Consistent marginals for the cluster–Ising chain in a field

Each site n ∈ ℤ has a spin ½, with Pauli matrices Xₙ, Yₙ, Zₙ, and

H = Σₙ [−XₙZₙ₊₁Xₙ₊₂ − 0.5 (XₙXₙ₊₁ + Zₙ)].

Bound the ground-state energy per site, e, by requiring a cluster's density matrix to look translation invariant.

Gaps and percentages come from the printed, rounded numbers, unless stated otherwise.

On sites 1…5, sharing each term equally among its copies gives

K = −(1/3) (X₁Z₂X₃ + X₂Z₃X₄ + X₃Z₄X₅) − (1/8) (X₁X₂ + X₂X₃ + X₃X₄ + X₄X₅) − (1/10) (Z₁ + Z₂ + Z₃ + Z₄ + Z₅),

whose translates add up to H. The sectors of K begin at −1.20782 for even parity of the number of steps down from all spins up and −1.202 for odd. So e ≥ −1.2079 (bounds are verified and rounded outwards). Averaged over translations, the true state has the same reduced density matrix (marginal) on sites 1…4 and on 2…5, and minimizing ⟨K⟩ under that condition raises the bound to −1.1827. To see what matters, each row below requires one more operator to have the same mean on all its copies in the cluster. Each was picked for its gain and simplicity, from up to 13 tried at that step.

operator | copies' means in the previous optimal density matrix | e ≥ | part of the full gain so far | lost if only this row is dropped (from unrounded values)
ZₙZₙ₊₂ | 0.30, 0.78, 0.30 | −1.1954 | 50% | 24%
XₙXₙ₊₁ | 0.48, 0.37, 0.37, 0.48 | −1.1903 | 70% | 46%
Zₙ | 0.42, 0.41, 0.29, 0.41, 0.42 | −1.1830 | 99% | 29%

The multipliers of these conditions add terms that cancel between translates. Rounded, they give the certificate

K′ = −0.33 X₁Z₂X₃ − 0.34 X₂Z₃X₄ − 0.33 X₃Z₄X₅ − 0.05 X₁X₂ − 0.2 X₂X₃ − 0.2 X₃X₄ − 0.05 X₄X₅ − 0.06 Z₁ − 0.08 Z₂ − 0.22 Z₃ − 0.08 Z₄ − 0.06 Z₅ − 0.01 Z₁Z₃ + 0.02 Z₂Z₄ − 0.01 Z₃Z₅.

The sectors of K′ begin at −1.181 for even parity and −1.183901 for odd. So e ≥ −1.18391. The last row's −1.1830 uses the multipliers before rounding, and the full −1.1827 uses all the conditions, in separate certificates.

On sites 1…6, equal shares give −1.1944, and equal marginals on 1…5 and on 2…6 give −1.1771.

operator | copies' means in the previous optimal density matrix | e ≥ | part of the full gain so far | lost if only this row is dropped (from unrounded values)
XₙXₙ₊₁ | 0.49, 0.35, 0.39, 0.35, 0.49 | −1.1877 | 39% | 52%
Zₙ | 0.43, 0.46, 0.33, 0.33, 0.46, 0.43 | −1.1780 | 95% | 51%
YₙYₙ₊₁ | 0.163, 0.187, 0.108, 0.187, 0.163 | −1.1771 | 100% | 5%

Rounded, the multipliers of these conditions give

K″ = −0.24 X₁Z₂X₃ − 0.26 X₂Z₃X₄ − 0.26 X₃Z₄X₅ − 0.24 X₄Z₅X₆ − 0.04 X₁X₂ − 0.14 X₂X₃ − 0.14 X₃X₄ − 0.14 X₄X₅ − 0.04 X₅X₆ − 0.04 Z₁ − 0.06 Z₂ − 0.15 Z₃ − 0.15 Z₄ − 0.06 Z₅ − 0.04 Z₆ + 0.02 Y₂Y₃ − 0.04 Y₃Y₄ + 0.02 Y₄Y₅.

The sectors of K″ begin at −1.17802 for even parity and −1.174 for odd. So e ≥ −1.1781. The last row's −1.1771 uses the multipliers before rounding, in a separate certificate.

Matrix-product states of bond dimension χ give e ≤ −1.151 (χ = 2) and −1.153 (χ = 4 to 32). The best product state found has −1.008, so the correlation energy is about 0.145. The table's three lower bounds impose no condition, equal means for the terms of H, and equal marginals. The gap from the third to −1.153 is given relative to the correlation energy.

cluster | states | no condition | terms of H | marginals | gap | time
1, 2, 3 | 8 | −1.319 | −1.225 | −1.225 | 50% | 0.4 s
1…4 | 16 | −1.231 | −1.217 | −1.217 | 44% | 0.02 s
1…5 | 32 | −1.2079 | −1.186 | −1.1827 | 20% | 0.04 s
1…6 | 64 | −1.1944 | −1.178 | −1.1771 | 17% | 0.06 s
1…7 | 128 | −1.1872 | −1.171 | −1.170 | 12% | 0.5 s

Hence −1.170 ≤ e ≤ −1.153. The lower bound comes from the marginals on sites 1…7, by a separate certificate that is not printed. On sites 1…7, operators outside H close 6% of the gap left at −1.171.

uncertified mean | optimum on 5 spins | on 7 | trial state
XₙZₙ₊₁Xₙ₊₂ | 0.795 | 0.785 | 0.775
XₙXₙ₊₁ | 0.407 | 0.401 | 0.397
Zₙ | 0.368 | 0.368 | 0.360
ZₙZₙ₊₂ | 0.225 | 0.235 | 0.211

The optimum has entropy 0.53 bits on sites 1…5 but 1.12 on 1…4, a drop that no translation-invariant state can have. On 1…7 the drop is 0.90 bits.

With coefficient g on O = Zₙ, equal marginals within sites 1…6 and freshly optimized trial states with χ ≤ 16 give:

g | e ≥ | e ≤ | product state | gap | ⟨O⟩ at the optimum | in the trial state
−0.25 | −1.0992 | −1.0891 | −0.8750 | 4.7% | 0.230 | 0.174
−0.5 | −1.1771 | −1.153 | −1.008 | 17% | 0.387 | 0.360
−0.75 | −1.291 | −1.265 | −1.155 | 24% | 0.514 | 0.507
−1 | −1.433 | −1.402 | −1.315 | 36% | 0.622 | 0.592
−1.5 | −1.788 | −1.740 | −1.672 | 71% | 0.784 | 0.778